A Peierls distortion of the Hubbard model on the chain of linked squares at n = 1

Spin-½ electrons move on an infinite one-dimensional lattice with sites A, B, C and D in each cell. Each cell's bonds, with the far end's cell offset in brackets, are of two types:
  α (in squares): A–B, A–C, B–D, C–D, with t = 1
  β (links): D–A(1), with t = 1.5
Coordination numbers are 3 for A and D, and 2 for B and C.

  H = −Σ_bonds t T_ij + Σ_sites (U/2) q_i²,

with T_ij = Σ_σ (c†_iσ c_jσ + h.c.) and q_i = n_i − 1. Here U = 16. There is n = 1 electron per site, and e is the ground-state energy per site. A static distortion multiplies t by 1 + u on A–B and B–D, and by 1 − u on A–C and C–D, at an elastic cost Ku² per site, with |u| ≤ 1. For which K does the minimum of Φ = e(u) + Ku² provably lie at u ≠ 0, and where?

Bounds on e, Φ and |u| are rounded outwards (lower ones down, upper ones up), and the limits on K down. Gaps come from the printed numbers.

Lower bounds come from Anderson's argument. In a symmetry-averaged state equivalent terms have equal means, so one cell of H has the same mean as any cluster operator h with the same total coefficient for each type of term. That mean is at least the lowest level of h over all particle numbers. The equivalent sites are A ~ D and B ~ C. At u ≠ 0 only the symmetries that keep the distortion count, so some types split. The coefficients are optimized on the sites B0 C0 D0 A1, and then on A0 B0 C0 D0 A1 B1 C1 D1, there with T_ij and S_i·S_j allowed on further pairs (S_i the spin at i), in 5 s a point. Sites are named by position, so B1 is site B of cell 1. Upper bounds are from matrix-product states of bond dimension up to 56. The gap between the two is given relative to the energy 0.2463 that the undistorted trial state gains over uncorrelated sites, filled at random so as to minimize just the on-site terms. These have energy 0.

At u = 0, with sites numbered from 1 as listed, the coefficients on four sites round to
  h = −4(T_13 + T_23)/2 − 1.5 T_34 + 16.13 q_3² − 0.13 q_4² + 16(q_1² + q_2²)/2.
With 0, 1, 2, … electrons the lowest levels are about 32.00, 14.86, 5.99, −1.260, −1.259, −1.260, 5.99, 14.86, 32.00. The proved minimum gives e ≥ −1.2598/4 ≥ −0.3150. A separate certificate, not shown, has less rounded coefficients, and its own minimum over all particle numbers gives −0.3148.

At u = 0.5, the coefficients on four sites round to
  h = −3 T_13 − T_23 − 1.5 T_34 + 16.06 q_3² − 0.06 q_4² + 8 q_1² + 8 q_2².
The levels are about 32.00, 14.73, 5.94, −1.682, −1.680, −1.682, 5.94, 14.73, 32.00. The proved minimum gives e ≥ −1.6824/4 = −0.4206. A separate certificate with less rounded coefficients gives −0.4200.

The table's other lower bounds, including all those on 8 sites, come from separate certificates that are not shown. Unless stated otherwise, what follows uses the better lower bound in each row.
u | lower bound, 4 sites | lower bound, 8 sites | upper bound | gap
0 | −0.3148 | −0.2514 | −0.2463 | 2.1%
0.1 | −0.3198 | −0.2534 | – | –
0.2 | −0.3340 | −0.2596 | −0.2540 | 2.3%
0.3 | −0.3564 | −0.2700 | −0.2636 | 2.6%
0.4 | −0.3854 | −0.2848 | −0.2770 | 3.2%
0.5 | −0.4200 | −0.3036 | −0.2942 | 3.8%
0.6 | −0.4593 | −0.3260 | −0.3149 | 4.5%
0.8 | −0.5497 | −0.3792 | −0.3654 | 5.6%
1 | −0.6536 | −0.4417 | – | –

The lattice distorts if some trial state has Φ below the lower bound at u = 0:
  u = 0.2: (−0.2514 + 0.2540)/0.2² proves it for K < 0.065
  u = 0.3: (−0.2514 + 0.2636)/0.3² proves it for K < 0.135
  u = 0.4: (−0.2514 + 0.2770)/0.4² proves it for K < 0.160
  u = 0.5: (−0.2514 + 0.2942)/0.5² proves it for K < 0.171
  u = 0.6: (−0.2514 + 0.3149)/0.6² proves it for K < 0.176
  u = 0.8: (−0.2514 + 0.3654)/0.8² proves it for K < 0.178
So u ≠ 0 for every K < 0.178. The bound from four sites would reach K < 0.079. If the trial energy at u = 0 were exact, the limit would be 0.192.

A symmetry reverses u, and e is concave in u since H is linear in it. So between grid points e lies above the chords of the lower bounds. At K = 0.14 the best trial state has Φ ≤ −0.3654 + 0.14 × 0.8² ≤ −0.2758.
range of u | slope of the chord | Φ is at least | verdict
0 to 0.1 | −0.02 | −0.2522 | excluded
0.1 to 0.2 | −0.062 | −0.2540 | excluded
0.2 to 0.3 | −0.104 | −0.2574 | excluded
0.3 to 0.4 | −0.148 | −0.2624 | excluded
0.4 to 0.5 | −0.188 | −0.2686 | excluded
0.5 to 0.6 | −0.224 | −0.2756 | excluded
0.6 to 0.8 | −0.266 | −0.2896 | possible
0.8 to 1 | −0.3125 | −0.3017 | possible
Solving for the crossings, and rounding outwards, leaves 0.6 ≤ |u| ≤ 1.

At K = 0.098, u = 0.8 gives Φ ≤ −0.3026, which leaves 0.68 ≤ |u| ≤ 1. At K = 0.3, u = 0 gives Φ ≤ −0.2463, which leaves |u| ≤ 0.25. At K = 0.9, u = 0 gives Φ ≤ −0.2463, which leaves |u| ≤ 0.09.